Two-orbital bosons with pair exchange on the chain of linked squares at filling 1

Each site of the infinite chain of linked squares (rings ABAB, each joined to the next by a link between A sites) holds any number of bosons a and b, with n = n_a + n_b. An A site (1/2 of all) has 2 ring bonds and 1 link bond, and a B site has 2 ring bonds.
H = −Σ_ring K_ij − 0.1 Σ_link K_ij + Σ u_i, with K_ij = a_i†a_j + b_i†b_j + h.c. and u = (15/8)n(n − 1) − (3/8)(a†² + b†²)(a² + b²).
Bound e, the lowest energy per site at mean density ⟨n⟩ = 1.

Bounds and percentage ranges are rounded outwards (lower ends down, upper ends up), and the tail's coefficients down. Gaps and other percentages come from the printed numbers.

Anderson's bound writes H as a sum of overlapping cluster Hamiltonians h, each at least its lowest level. Single bonds need no chemical potential here. Each h conserves N = Σ n, so small N can be diagonalized (levels at or near the minimum are rounded down, to certified floors). For the tail of large N, h is bounded by a sum of one-site floors, since ±K_ij ≤ n_i + n_j, and (a†² + b†²)(a² + b²) ≤ n² gives u ≥ −(15/8)n + (3/2)n².
A ring bond, from A to B, has h = −K₁₂ + (10/21)u₁ + ½u₂. For N = 0…4 the lowest levels are 0, −1, −1.5251, −1.257, −0.447. For whole n the floor is (5/7)n² − (53/28)n ≥ 2n − 5.25 on A and 0.75n² − 1.9375n ≥ 2n − 5.0625 on B, so h ≥ 2N − 10.3125, which is at least −0.3125 from N = 5 on.
A link bond has h = −0.1K₁₂ + (1/21)(u₁ + u₂). For N = 0…4 the lowest levels are 0, −0.1, −0.1535, −0.129, −0.052. For whole n the floor is (1/14)n² − (53/280)n ≥ 0.2n − 0.525 on each end, so h ≥ 0.2N − 1.05, which is at least −0.05 from N = 5 on.
So e ≥ −1.5251 + 1/4 × (−0.1535) ≥ −1.564.

For the star of bonds around an A site, let h be 0.86u + 0.02n at the centre, plus the mean of 0.71u + 0.21n − 1.58K over its 2 ring neighbours, plus 0.01u + 0.02n − 0.05K for its link neighbour. For N = 0…7 the lowest levels are 0, −1.057, −1.685, −1.8467, −1.8476, −1.814, −1.758, −1.666, and none is below −1.555 from there to N = 15. For whole n the floor is 1.29n² − 3.2225n ≥ 0.28n − 2.2125 on the centre, 0.5325n² − 1.3507n ≥ 0.28n − 1.1314 on each of 2 tips and 0.015n² − 0.04875n ≥ 0.28n − 1.80125 on one tip, so h ≥ 0.28N − 6.27655, which is at least −1.7966 from N = 16 on.
For the star of bonds around a B site, let h be 0.29u − 0.11n at the centre, plus the mean of 0.13u + 0.06n − 0.42K over its 2 ring neighbours. For N = 0…7 the lowest levels are 0, −0.345, −0.532, −0.5971, −0.593, −0.483, −0.305, −0.017. For whole n the floor is 0.435n² − 1.07375n ≥ 0.2n − 0.83875 on the centre and 0.0975n² − 0.30188n ≥ 0.2n − 0.62814 on each of 2 tips, so h ≥ 0.2N − 2.09503, which is at least −0.4951 from N = 8 on.
The stars add up to H with u replaced by u + 0.1n, so e ≥ −0.1 + 1/2 × (−1.8476) + 1/2 × (−0.5971) ≥ −1.323.

Trial states bound e from above. The best Gutzwiller product of one-site states that was found has probabilities P(0), P(1), … ≈ 0.231, 0.550, 0.198, 0.020, 0.001, <0.001, … with a condensate amplitude of 0.93 on A, and 0.237, 0.554, 0.190, 0.018, 0.001, <0.001, … with a condensate amplitude of 0.92 on B. From its unrounded amplitudes, on-site energy 0.715 and hopping −1.768 give e ≤ −1.053. Products of clusters of 2 sites, holding 1/2 of the ring bonds, give −1.095. Matrix-product states of bond dimension 2, 4 and 8 give −1.152, −1.190 and −1.222.

In the table, a cluster's bonds first have equal weights within a class, each with its share of its ends. Then each u, n and bond gets its own weight. The chemical potential is optimized for every entry. Sectors up to the listed N (lower for a row's smaller clusters) are certified one by one, on symmetric states, which hold the lowest level by Perron–Frobenius. An asterisk means that the tail's floor is reached, so a higher N could do better. Gaps from the reweighted bounds to −1.222 are relative to T = 1.83, the size of the hopping energy in the matrix-product state.
clusters | sites | N ≤ | states in the largest sector | e ≥ (equal) | e ≥ (reweighted) | gap | seconds
bonds | 2, 2 | 18 | 1330 | −1.564 | −1.564 | 19% | 0.5
pairs of adjacent bonds of one class + link bonds | 3, 3, 2 | 8 | 671 | −1.360 | −1.352 | 7.1% | 0.3
stars | 4, 3 | 16 | 125829 | −1.333 | −1.322* | 5.5% | 120
4-rings + link bonds | 4, 2 | 10 | 5408 | −1.303 | −1.302 | 4.4% | 0.7

Once averaged over the lattice's symmetries, a state has the same ⟨n⟩, ⟨u⟩ and ⟨K⟩ throughout each class, and reweighting exploits that. The optimum of the equally weighted 4-rings + link bonds has these uncertified averages:
part | averages | its best share of the class's u or K
α: 2 A sites of degree 2 | ⟨n⟩ = 1.01, ⟨u⟩ = 0.58 | 0.99
β: 2 B sites of degree 2 | ⟨n⟩ = 0.99, ⟨u⟩ = 0.55 | 1.00
4 ring bonds α–β | ⟨K⟩ = 1.82 | 1.00
γ: 2 A sites of degree 1 | ⟨n⟩ = 1.00, ⟨u⟩ = 0.42 | 0.01
1 link bond γ–γ | ⟨K⟩ = 1.93 | 1.00
After reweighting, ⟨u⟩ = 0.58 on A sites, ⟨u⟩ = 0.55 on B sites, ⟨K⟩ = 1.81 on ring bonds and ⟨K⟩ = 2.02 on link bonds. Leaving the weights of n or of u unoptimized gives −1.302 or −1.303. With all weights free, also making equivalent sites agree on every P(n) up to n = 4 gives −1.300. Thus −1.300 ≤ e ≤ −1.222, and the Gutzwiller bound is too high by 9.2% to 14% of T.

With the hopping scaled by s, using reweighted 4-rings + link bonds:
s | e ≥ | Gutzwiller e ≤
1/4 | −0.111 | −0.003
1/2 | −0.429 | −0.246
3/4 | −0.846 | −0.625
5/4 | −1.775 | −1.505
3/2 | −2.258 | −1.971
2 | −3.243 | −2.931
As e is concave in s, the true hopping energy at s = 1 is at least (−3.243 + 1.222)/1 = −2.021 and at most (−1.222 + 0.429)/0.5 = −1.586.